Staging in an intercalation compound, with V₃, V₄, V₅, V₆, V₇, W and μ

Each gallery of an infinite layered host is empty or full, n = 0 or 1, and full galleries must be at least 3 apart. The energy is the sum over i of w = V₃nᵢ₋₃nᵢ + V₄nᵢ₋₄nᵢ + V₅nᵢ₋₅nᵢ + V₆nᵢ₋₆nᵢ + V₇nᵢ₋₇nᵢ + Wnᵢ₋₆nᵢ₋₃nᵢ − μnᵢ. Bound the least energy per gallery, E₀, over all sequences, for (V₃, V₄, V₅, V₆, V₇, W, μ) = (−2, 6, 4, 5, 2, 2, 3), (8, 7, 6, −1, 1, −3, 4), (8, 4, −4, −4, 4, 5, 26) and (1, 1, 2, −1, 2, 1, 3).

A sequence is a walk v → v′ on 19 states, the last seven symbols, and w(x) is the cost of appending x, with × if that is forbidden. For any function u, u(v′) − u(v) telescopes, so E₀ ≥ min [w + u(v′) − u(v)] over all steps. Any cycle's mean cost is an upper bound, and the best u reaches the minimum mean cycle.

For (−2, 6, 4, 5, 2, 2, 3), no step is cheaper than appending 1 to 0000100, so E₀ ≥ −2 − 3 = −5. Let fₖ(v) = min [w + fₖ₋₁(v′)], with f₀ = 0, be the least cost of k steps from v.

v | w(0) | w(1) | f₁ | f₂ | f₃ | f₄ | f₅ | f₆ | f₇ | f₈ | f₉ | f₁₀
0000000 | 0 | −3 | −3 | −3 | −3 | −8 | −8 | −8 | −8 | −8 | −8 | −8
0000001 | 0 | × | 0 | 0 | −5 | −5 | −5 | −5 | −5 | −5 | −5 | −6
0000010 | 0 | × | 0 | −5 | −5 | −5 | −5 | −5 | −5 | −5 | −6 | −9
0000100 | 0 | −5 | −5 | −5 | −5 | −5 | −5 | −5 | −5 | −6 | −9 | −9
0001000 | 0 | 3 | 0 | 0 | 0 | −1 | −4 | −4 | −6 | −8 | −8 | −8
0001001 | 0 | × | 0 | 0 | 0 | 0 | 0 | 0 | −1 | −4 | −4 | −6
0010000 | 0 | 1 | 0 | 0 | −1 | −4 | −4 | −6 | −8 | −8 | −8 | −8
0010001 | 0 | × | 0 | 0 | −3 | −3 | −3 | −3 | −3 | −4 | −4 | −6
0010010 | 0 | × | 0 | 0 | 0 | 0 | 0 | −1 | −4 | −4 | −6 | −8
0100000 | 0 | 2 | 0 | −1 | −3 | −3 | −6 | −8 | −8 | −8 | −8 | −8
0100001 | 0 | × | 0 | 0 | −5 | −5 | −5 | −5 | −5 | −5 | −5 | −6
0100010 | 0 | × | 0 | −3 | −3 | −3 | −3 | −3 | −4 | −4 | −6 | −8
0100100 | 0 | 2 | 0 | 0 | 0 | 0 | −1 | −4 | −4 | −6 | −8 | −8
1000000 | 0 | −1 | −1 | −3 | −3 | −6 | −8 | −8 | −8 | −8 | −8 | −8
1000001 | 0 | × | 0 | 0 | −5 | −5 | −5 | −5 | −5 | −5 | −5 | −6
1000010 | 0 | × | 0 | −5 | −5 | −5 | −5 | −5 | −5 | −5 | −6 | −9
1000100 | 0 | −3 | −3 | −3 | −3 | −3 | −3 | −4 | −4 | −6 | −8 | −8
1001000 | 0 | 5 | 0 | 0 | 0 | −1 | −4 | −4 | −6 | −8 | −8 | −8
1001001 | 0 | × | 0 | 0 | 0 | 0 | 0 | 0 | −1 | −4 | −4 | −6

Cutting the walk into free pieces of k steps gives E₀ ≥ min fₖ/k = −5, −5/2, −5/3, −2, −8/5, −4/3, −8/7, −1, −1, −9/10. Karp's algorithm finds the cycle (00000001001), which gives E₀ ≤ −8/11, leaving gaps of 289%, 120%, 64%, 86%, 59%, 41%, 28%, 18%, 18%, 12%. Gaps are relative to the full range of the energy per gallery, from the minimum to the maximum mean cycle, 65/44. Take u = min [fₖ + (8/11)k] over k = 0 to 10. Then no excess Δ = w + u(v′) − u(v) + 8/11 is negative:

v | u | Δ(0) | Δ(1)
0000000 | −56/11 | 8/11 | 0
0000001 | −31/11 | 0 | ×
0000010 | −39/11 | 0 | ×
0000100 | −47/11 | 31/11 | 0
0001000 | −24/11 | 0 | 56/11
0001001 | 0 | 0 | ×
0010000 | −32/11 | 0 | 20/11
0010001 | −9/11 | 0 | ×
0010010 | −8/11 | 0 | ×
0100000 | −40/11 | 0 | 39/11
0100001 | −31/11 | 0 | ×
0100010 | −17/11 | 0 | ×
0100100 | −16/11 | 0 | 46/11
1000000 | −48/11 | 0 | 14/11
1000001 | −31/11 | 0 | ×
1000010 | −39/11 | 0 | ×
1000100 | −25/11 | 9/11 | 0
1001000 | −24/11 | 0 | 78/11
1001001 | 0 | 0 | ×

Δ vanishes along 0001001 → 0010010 → 0100100 → 1001000 → 0010000 → 0100000 → 1000000 → 0000000 → 0000001 → 0000010 → 0000100 → 0001001, which repeats (00000001001), with spacings 8 and 3, so E₀ = (V₃ − 2μ)/11 = −8/11. No other cycle ties. A cheapest fault, …(00000001001) 000000001001 (00000001001)…, pays 8/11 on 0000000 → 0000000. Now vary μ alone. As E₀ is concave, certificates at the crossings and limits (not shown) prove the whole table.

a ground state | E₀ | range
(0) | 0 | μ ≤ −1
(00000001001) | (−2 − 2μ)/11 | −1 ≤ μ ≤ 19/3
(00001001) | (1 − μ)/4 | 19/3 ≤ μ ≤ 17
(001) | (5 − μ)/3 | μ ≥ 17

For (8, 7, 6, −1, 1, −3, 4), no step is cheaper than appending 1 to 0100000, so E₀ ≥ −1 − 4 = −5.

v | w(0) | w(1) | f₁ | f₂ | f₃ | f₄ | f₅
0000000 | 0 | −4 | −4 | −4 | −4 | −4 | −4
0000001 | 0 | × | 0 | 0 | 0 | 0 | 0
0000010 | 0 | × | 0 | 0 | 0 | 0 | −5
0000100 | 0 | 4 | 0 | 0 | 0 | −5 | −5
0001000 | 0 | 3 | 0 | 0 | −5 | −5 | −5
0001001 | 0 | × | 0 | 0 | 0 | 0 | 0
0010000 | 0 | 2 | 0 | −5 | −5 | −5 | −5
0010001 | 0 | × | 0 | 0 | 0 | 0 | 0
0010010 | 0 | × | 0 | 0 | 0 | 0 | −5
0100000 | 0 | −5 | −5 | −5 | −5 | −5 | −5
0100001 | 0 | × | 0 | 0 | 0 | 0 | 0
0100010 | 0 | × | 0 | 0 | 0 | 0 | −5
0100100 | 0 | 0 | 0 | 0 | 0 | −5 | −5
1000000 | 0 | −3 | −3 | −4 | −4 | −4 | −4
1000001 | 0 | × | 0 | 0 | 0 | 0 | 0
1000010 | 0 | × | 0 | 0 | 0 | 0 | −5
1000100 | 0 | 5 | 0 | 0 | 0 | −5 | −5
1001000 | 0 | 4 | 0 | 0 | −5 | −5 | −5
1001001 | 0 | × | 0 | 0 | 0 | 0 | 0

So E₀ ≥ min fₖ/k = −5, −5/2, −5/3, −5/4, −1. Karp's algorithm finds the cycle (000001), which gives E₀ ≤ −5/6, leaving gaps of 197%, 79%, 39%, 20%, 7.9%. Gaps are relative to the full range, 89/42. Take u = min [fₖ + (5/6)k] over k = 0 to 5. Then no excess Δ = w + u(v′) − u(v) + 5/6 is negative:

v | u | Δ(0) | Δ(1)
0000000 | −19/6 | 5/6 | 0
0000001 | 0 | 0 | ×
0000010 | −5/6 | 0 | ×
0000100 | −5/3 | 0 | 13/2
0001000 | −5/2 | 0 | 19/3
0001001 | 0 | 0 | ×
0010000 | −10/3 | 0 | 37/6
0010001 | 0 | 0 | ×
0010010 | −5/6 | 0 | ×
0100000 | −25/6 | 8/3 | 0
0100001 | 0 | 0 | ×
0100010 | −5/6 | 0 | ×
0100100 | −5/3 | 0 | 5/2
1000000 | −7/3 | 0 | 1/6
1000001 | 0 | 0 | ×
1000010 | −5/6 | 0 | ×
1000100 | −5/3 | 0 | 15/2
1001000 | −5/2 | 0 | 22/3
1001001 | 0 | 0 | ×

Δ vanishes along 1000001 → 0000010 → 0000100 → 0001000 → 0010000 → 0100000 → 1000001, which repeats (000001), which is stage 6, so E₀ = (V₆ − μ)/6 = −5/6. No other cycle ties. A cheapest fault, …(000001) 00000001000001 (000001)…, pays 8/3 on 0100000 → 1000000. Now vary μ alone.

a ground state | E₀ | range
(0) | 0 | μ ≤ −1
(000001) | (−1 − μ)/6 | −1 ≤ μ ≤ 9
(001) | (4 − μ)/3 | μ ≥ 9

For (8, 4, −4, −4, 4, 5, 26), no step is cheaper than appending 1 to 0010000, so E₀ ≥ −4 − 26 = −30.

v | w(0) | w(1) | f₁ | f₂ | f₃ | f₄
0000000 | 0 | −26 | −26 | −26 | −26 | −44
0000001 | 0 | × | 0 | 0 | −18 | −22
0000010 | 0 | × | 0 | −18 | −22 | −30
0000100 | 0 | −18 | −18 | −22 | −30 | −35
0001000 | 0 | −22 | −22 | −30 | −30 | −36
0001001 | 0 | × | 0 | 0 | −17 | −18
0010000 | 0 | −30 | −30 | −30 | −30 | −48
0010001 | 0 | × | 0 | 0 | −14 | −22
0010010 | 0 | × | 0 | −17 | −18 | −30
0100000 | 0 | −30 | −30 | −30 | −30 | −48
0100001 | 0 | × | 0 | 0 | −18 | −22
0100010 | 0 | × | 0 | −14 | −22 | −30
0100100 | 0 | −17 | −17 | −18 | −30 | −34
1000000 | 0 | −22 | −22 | −26 | −26 | −40
1000001 | 0 | × | 0 | 0 | −18 | −22
1000010 | 0 | × | 0 | −18 | −22 | −30
1000100 | 0 | −14 | −14 | −22 | −30 | −31
1001000 | 0 | −18 | −18 | −30 | −30 | −32
1001001 | 0 | × | 0 | 0 | −17 | −18

So E₀ ≥ min fₖ/k = −30, −15, −10, −12. Karp's algorithm finds the cycle (00001), which gives E₀ ≤ −6, leaving gaps of 400%, 150%, 67%, 100%. Gaps are relative to the full range, 6. Take u = min [fₖ + 6k] over k = 0 to 4. Then no excess Δ = w + u(v′) − u(v) + 6 is negative:

v | u | Δ(0) | Δ(1)
0000000 | −20 | 6 | 0
0000001 | 0 | 0 | ×
0000010 | −6 | 0 | ×
0000100 | −12 | 0 | 0
0001000 | −18 | 0 | 2
0001001 | 0 | 0 | ×
0010000 | −24 | 6 | 0
0010001 | 0 | 0 | ×
0010010 | −6 | 0 | ×
0100000 | −24 | 14 | 0
0100001 | 0 | 0 | ×
0100010 | −6 | 0 | ×
0100100 | −12 | 0 | 1
1000000 | −16 | 2 | 0
1000001 | 0 | 0 | ×
1000010 | −6 | 0 | ×
1000100 | −12 | 0 | 4
1001000 | −18 | 0 | 6
1001001 | 0 | 0 | ×

Δ vanishes along 0100001 → 1000010 → 0000100 → 0001000 → 0010000 → 0100001, which repeats (00001), which is stage 5, so E₀ = (V₅ − μ)/5 = −6. Other cycles, such as (00001001), have no excess either. In all, 10 steps on 9 states lie on such cycles. The largest eigenvalue of their adjacency matrix is the root 1.1148 of x⁸ − x³ − 1, whose logarithm, 0.109, is the residual entropy per gallery. Now vary μ alone.

a ground state | E₀ | range
(0) | 0 | μ ≤ −4
(00001) | (−4 − μ)/5 | −4 ≤ μ ≤ 26
(00001001) | (2 − μ)/4 | 26 ≤ μ ≤ 30
(001) | (9 − μ)/3 | μ ≥ 30

For (1, 1, 2, −1, 2, 1, 3), no step is cheaper than appending 1 to 0100000, so E₀ ≥ −1 − 3 = −4.

v | w(0) | w(1) | f₁ | f₂ | f₃ | f₄ | f₅
0000000 | 0 | −3 | −3 | −3 | −3 | −5 | −5
0000001 | 0 | × | 0 | 0 | −2 | −2 | −2
0000010 | 0 | × | 0 | −2 | −2 | −2 | −4
0000100 | 0 | −2 | −2 | −2 | −2 | −4 | −4
0001000 | 0 | −2 | −2 | −2 | −4 | −4 | −4
0001001 | 0 | × | 0 | 0 | −2 | −2 | −2
0010000 | 0 | −1 | −1 | −4 | −4 | −4 | −6
0010001 | 0 | × | 0 | 0 | 0 | −2 | −2
0010010 | 0 | × | 0 | −2 | −2 | −2 | −4
0100000 | 0 | −4 | −4 | −4 | −4 | −6 | −6
0100001 | 0 | × | 0 | 0 | −2 | −2 | −2
0100010 | 0 | × | 0 | 0 | −2 | −2 | −4
0100100 | 0 | −2 | −2 | −2 | −2 | −4 | −4
1000000 | 0 | −1 | −1 | −3 | −3 | −3 | −5
1000001 | 0 | × | 0 | 0 | −2 | −2 | −2
1000010 | 0 | × | 0 | −2 | −2 | −2 | −4
1000100 | 0 | 0 | 0 | −2 | −2 | −4 | −4
1001000 | 0 | 0 | 0 | −1 | −4 | −4 | −4
1001001 | 0 | × | 0 | 0 | −2 | −2 | −2

So E₀ ≥ min fₖ/k = −4, −2, −4/3, −3/2, −6/5. Karp's algorithm finds the cycle (001), which gives E₀ ≤ −2/3, leaving gaps of 500%, 200%, 100%, 125%, 80%. Gaps are relative to the full range, 2/3. Take u = min [fₖ + (2/3)k] over k = 0 to 5. Then no excess Δ = w + u(v′) − u(v) + 2/3 is negative:

v | u | Δ(0) | Δ(1)
0000000 | −7/3 | 2/3 | 0
0000001 | 0 | 0 | ×
0000010 | −2/3 | 0 | ×
0000100 | −4/3 | 0 | 0
0001000 | −2 | 0 | 2/3
0001001 | 0 | 0 | ×
0010000 | −8/3 | 0 | 7/3
0010001 | 0 | 0 | ×
0010010 | −2/3 | 0 | ×
0100000 | −10/3 | 7/3 | 0
0100001 | 0 | 0 | ×
0100010 | −2/3 | 0 | ×
0100100 | −4/3 | 0 | 0
1000000 | −5/3 | 0 | 4/3
1000001 | 0 | 0 | ×
1000010 | −2/3 | 0 | ×
1000100 | −4/3 | 0 | 2
1001000 | −2 | 0 | 8/3
1001001 | 0 | 0 | ×

Δ vanishes along 1001001 → 0010010 → 0100100 → 1001001, which repeats (001), which is stage 3, so E₀ = (V₃ + V₆ + W − μ)/3 = −2/3. Other cycles, such as (000001) and (000001001), have no excess either. In all, 13 steps on 11 states lie on such cycles. The largest eigenvalue of their adjacency matrix is the root 1.1740 of x⁶ − x³ − 1, whose logarithm, 0.160, is the residual entropy per gallery. Now vary μ alone.

a ground state | E₀ | range
(0) | 0 | μ ≤ −1
(000001) | (−1 − μ)/6 | −1 ≤ μ ≤ 3
(001) | (1 − μ)/3 | μ ≥ 3